A particle in a wavy disc with the harmonics 2 and 6

A hard wall follows (0.8ρ cos t, ρ sin t), with ρ = 1 + 0.15 cos 2t + 0.05 cos 6t. Bound the lowest eigenvalue λ of the continuum −∇² inside.

Bounds, including those on the sums u and v, are rounded outwards (lower ones down, upper ones up). Percentages come from the printed bounds.

The area is 0.81π, so Faber–Krahn gives λ ≥ 7.139. In polar coordinates, these two sums solve −∇²ψ = k²ψ exactly, for k = 2.62 and 2.77:

u = J₀(2.62r) + 0.08 J₂(2.62r) cos 2θ + 0.22 J₄(2.62r) cos 4θ + 16 J₆(2.62r) cos 6θ
v = J₀(2.77r) + 0.16 J₂(2.77r) cos 2θ − 0.29 J₄(2.77r) cos 4θ + 12 J₆(2.77r) cos 6θ

Along the part of the wall that symmetry doesn't repeat, with each term rounded to three decimals and left out if that gives zero:

t | r, θ | u on the wall | v on the wall
0° | 0.960, 0.0° | −0.056 + 0.036 + 0.017 + 0.070 = 0.067 | −0.124 + 0.074 − 0.026 + 0.071 = −0.005
7.5° | 0.949, 9.3° | −0.041 + 0.034 + 0.013 + 0.037 = 0.043 | −0.110 + 0.070 − 0.020 + 0.037 = −0.023
15° | 0.921, 18.5° | −0.004 + 0.028 + 0.004 − 0.020 = 0.008 | −0.073 + 0.058 − 0.006 − 0.020 = −0.041
22.5° | 0.891, 27.4° | 0.037 + 0.019 − 0.004 − 0.044 = 0.008 | −0.033 + 0.041 + 0.007 − 0.045 = −0.030
30° | 0.876, 35.8° | 0.059 + 0.010 − 0.010 − 0.034 = 0.025 | −0.011 + 0.022 + 0.015 − 0.035 = −0.009
37.5° | 0.882, 43.8° | 0.049 + 0.001 − 0.012 − 0.005 = 0.033 | −0.020 + 0.003 + 0.020 − 0.006 = −0.003
45° | 0.906, 51.3° | 0.017 − 0.007 − 0.012 + 0.031 = 0.029 | −0.053 − 0.016 + 0.020 + 0.032 = −0.017
52.5° | 0.928, 58.5° | −0.013 − 0.016 − 0.009 + 0.057 = 0.019 | −0.082 − 0.033 + 0.014 + 0.058 = −0.043
60° | 0.930, 65.2° | −0.017 − 0.023 − 0.002 + 0.050 = 0.008 | −0.086 − 0.047 + 0.004 + 0.051 = −0.078
67.5° | 0.904, 71.7° | 0.018 − 0.027 + 0.004 + 0.017 = 0.012 | −0.051 − 0.057 − 0.006 + 0.018 = −0.096
75° | 0.860, 77.9° | 0.082 − 0.030 + 0.008 − 0.011 = 0.049 | 0.012 − 0.062 − 0.012 − 0.012 = −0.074
82.5° | 0.817, 84.0° | 0.143 − 0.030 + 0.009 − 0.023 = 0.099 | 0.075 − 0.064 − 0.014 − 0.024 = −0.027
90° | 0.800, 90.0° | 0.169 − 0.030 + 0.009 − 0.025 = 0.123 | 0.101 − 0.064 − 0.014 − 0.026 = −0.003

A fine grid with a bound on the second derivative proves u ≥ 0.0032 and v ≤ −0.0021 on the whole wall. As v(0) = 1, a nodal domain of v lies inside, so λ ≤ 2.77² = 7.6729. If u were negative somewhere inside, that nodal domain would have the level 2.62², and so by Faber–Krahn an area of at least 0.8424π. The area 0.81π is too small. So u is positive, and by Barta λ ≥ 2.62² = 6.8644, which falls short of the first bound. Linear programs for the coefficients, which must leave a margin for the gaps in the grid, give:

highest order | lower | upper | gap/upper | time
0 | 6.27 | 9.04 | 31% | 0.2 s
2 | 6.51 | 7.95 | 18% | 0.2 s
4 | 6.55 | 7.94 | 18% | 0.2 s
8 | 7.14 | 7.43 | 3.9% | 0.4 s
14 | 7.21 | 7.37 | 2.2% | 0.6 s
22 | 7.262 | 7.319 | 0.78% | 0.8 s
34 | 7.278 | 7.303 | 0.34% | 1.3 s

The best lower bound, 7.278, beats Faber–Krahn by 1.9%.